Pairing of 37 active spin-½ atoms in shells of a 2:1 oblate trap: quasi-spin bounds

Above two frozen levels, the model keeps four levels at ε = 0, 1, 2, 3 (in model units), with room for 4, 6, 9, 12 time-reversed pairs. Of the 37 spin-½ atoms, one in level 3 stays unpaired (seniority 1), and its fixed energy 2 is left out. With p_j pairs in level j, and S₊ = Σ S_j₊ creating a pair in any state,
H = 2 p₂ + 4 p₃ + 6 p₄ − G S₊S₋, G = 0.1.
Bound the lowest energy E in this sector.

Bounds are rounded outwards (lower ones down, upper ones up), and the terms that go into them to the safe side. Gaps come from the printed numbers, unless stated otherwise.

Blocking leaves Ω = 4, 6, 8, 12 places for 18 pairs. The levels are quasi-spins 2, 3, 4, 6, with S_j₊S_j₋ = p_j(Ω_j − p_j + 1). The Fermi sea p = (4, 6, 8, 0) gives E ≤ 44 − 0.1·(4·1 + 6·1 + 8·1) = 42.2. The total quasi-spin is ≤ 15, so its Casimir gives S₊S₋ ≤ 18·13 = 234 and E ≥ 44 − 0.1·234 = 20.6. The state φ that attains 234 fills each level to 3/5, and has energy (3/5)·116 − 23.4 ≤ 46.20.

Schur complement. The state φ draws 18 of 30 places without replacement, so its energy variance is (18·12/29)·[584/30 − (116/30)²] ≤ 33.634. Orthogonal to φ the quasi-spin is ≤ 14, so S₊S₋ ≤ 17·12 and H ≥ 44 − 0.1·204 = 23.6. The lower root of (46.2 − E)(23.6 − E) = 33.634 gives E ≥ 22.19.

Barta. No off-diagonal element of H is positive, so E is at least the least local energy Hψ/ψ of any ψ > 0. With the amplitude Π x_j^p_j on each placement of the 18 pairs, Hψ/ψ = Σ 2ε_j p_j − G[18 + (Σ p_j/x_j)(Σ (Ω_j − p_j) x_j)]. For x = 1, 0.715, 0.486, 0.229, the five lowest of the 260 fillings p and the highest are
(0, 0, 6, 12): 96 − 0.1·(18 + 64.748·9.262) ≥ 34.23
(0, 6, 0, 12): 84 − 0.1·(18 + 60.794·7.888) ≥ 34.24
(4, 2, 0, 12): 76 − 0.1·(18 + 59.199·6.748) ≥ 34.25
(4, 6, 8, 0): 44 − 0.1·(18 + 28.853·2.748) ≥ 34.27
(1, 5, 0, 12): 82 − 0.1·(18 + 60.395·7.603) ≥ 34.28
(0, 5, 8, 5): 72 − 0.1·(18 + 45.288·6.318) ≥ 41.58
So E ≥ 34.23.

Two-level pieces. Write H as a sum of three pieces, each with one step of the spectrum and a share of G, so that E is at least the sum of their minima. With q pairs above level k, a piece is tridiagonal in q, for two quasi-spins that Perron–Frobenius makes maximal.
k | piece | quasi-spins | q | lowest ≥
1 | 2 q − 0.001 S₊S₋ | 2, 13 | 14 to 18 | 27.813
2 | 2 q − 0.039 S₊S₋ | 5, 10 | 8 to 18 | 10.562
3 | 2 q − 0.06 S₊S₋ | 9, 6 | 0 to 12 | −3.753
Piece 1 has diagonal (27.814, 29.814, 31.818, 33.826, 35.838) and off-diagonal −0.001·(√720, √1056, √1020, √648). Shifted by −27.813, its pivots are 0.00100, 1.28, 4.00, 6.01, 8.0 > 0.
Summing all three, E ≥ 34.62.

Cauchy–Schwarz. Here the hole ordering S₊S₋ = S₋S₊ + 6 does better. With weights w = 0.075, 0.176, 0.295, 0.454 of sum 1, S₋S₊ ≤ Σ S_j₋S_j₊/w_j, so H ≥ Σ f_j(p_j) − 0.6 with convex f_j:
f₁ = −(0.1/0.075)(p + 1)(4 − p), increments −2.67, 0, 2.67, 5.33
f₂ = 2 p − (0.1/0.176)(p + 1)(6 − p), increments −0.27, 0.86, 2.00, 3.14, 4.27, 5.41
f₃ = 4 p − (0.1/0.295)(p + 1)(8 − p), increments 1.97, 2.64, 3.32, 4.00, 4.68, 5.36, 6.03, 6.71
f₄ = 6 p − (0.1/0.454)(p + 1)(12 − p), increments 3.80, 4.24, 4.68, 5.12, …, 8.64
The 18 smallest increments end at 5.33 (next: 5.36) and give p = (4, 5, 5, 4), so E ≥ 0 + 6.59 + 13.898 + 15.189 − 0.6 ≥ 35.07.

The projected BCS state (S₁₊ + 0.66 S₂₊ + 0.35 S₃₊ + 0.15 S₄₊)¹⁸|blocked⟩/18! has a squared norm of about 1.85×10⁻⁷, the t¹⁸ coefficient of (1 + t)⁴ (1 + 0.4356 t)⁶ (1 + 0.1225 t)⁸ (1 + 0.0225 t)¹². It has ⟨p⟩ ≈ 3.80, 5.36, 5.54, 3.30 and, from unrounded values, Σ 2ε_j⟨p_j⟩ ≤ 52.6735 and ⟨S₊S₋⟩ ≥ 158.7692, so E ≤ 52.6735 − 0.1·158.7692 ≤ 36.797. Barta's least and greatest local energies Hψ/ψ for a converged ψ > 0 (260 components, 20 ms) give 36.778 ≤ E ≤ 36.779, with ⟨p⟩ ≈ 3.80, 5.34, 5.49, 3.37. That upper bound is a gain of 5.421 on the sea, of which this projected state misses 0.33%.

The column G = 0.1 gives the gap from each lower bound above to 36.779, as a share of that gain. The other two use their own gains, and retuned, unrounded bounds.
method | G = 0.025 | G = 0.1 | G = 0.4 | time
Casimir | 8389% | 298% | 36% | <1 ms
Schur | 9233% | 269% | 20% | <1 ms
Barta | 763% | 47% | 1.8% | 40 ms
two-level pieces | 73% | 40% | 2.0% | 40 ms
Cauchy–Schwarz | 0.74% | 32% | 20% | 70 ms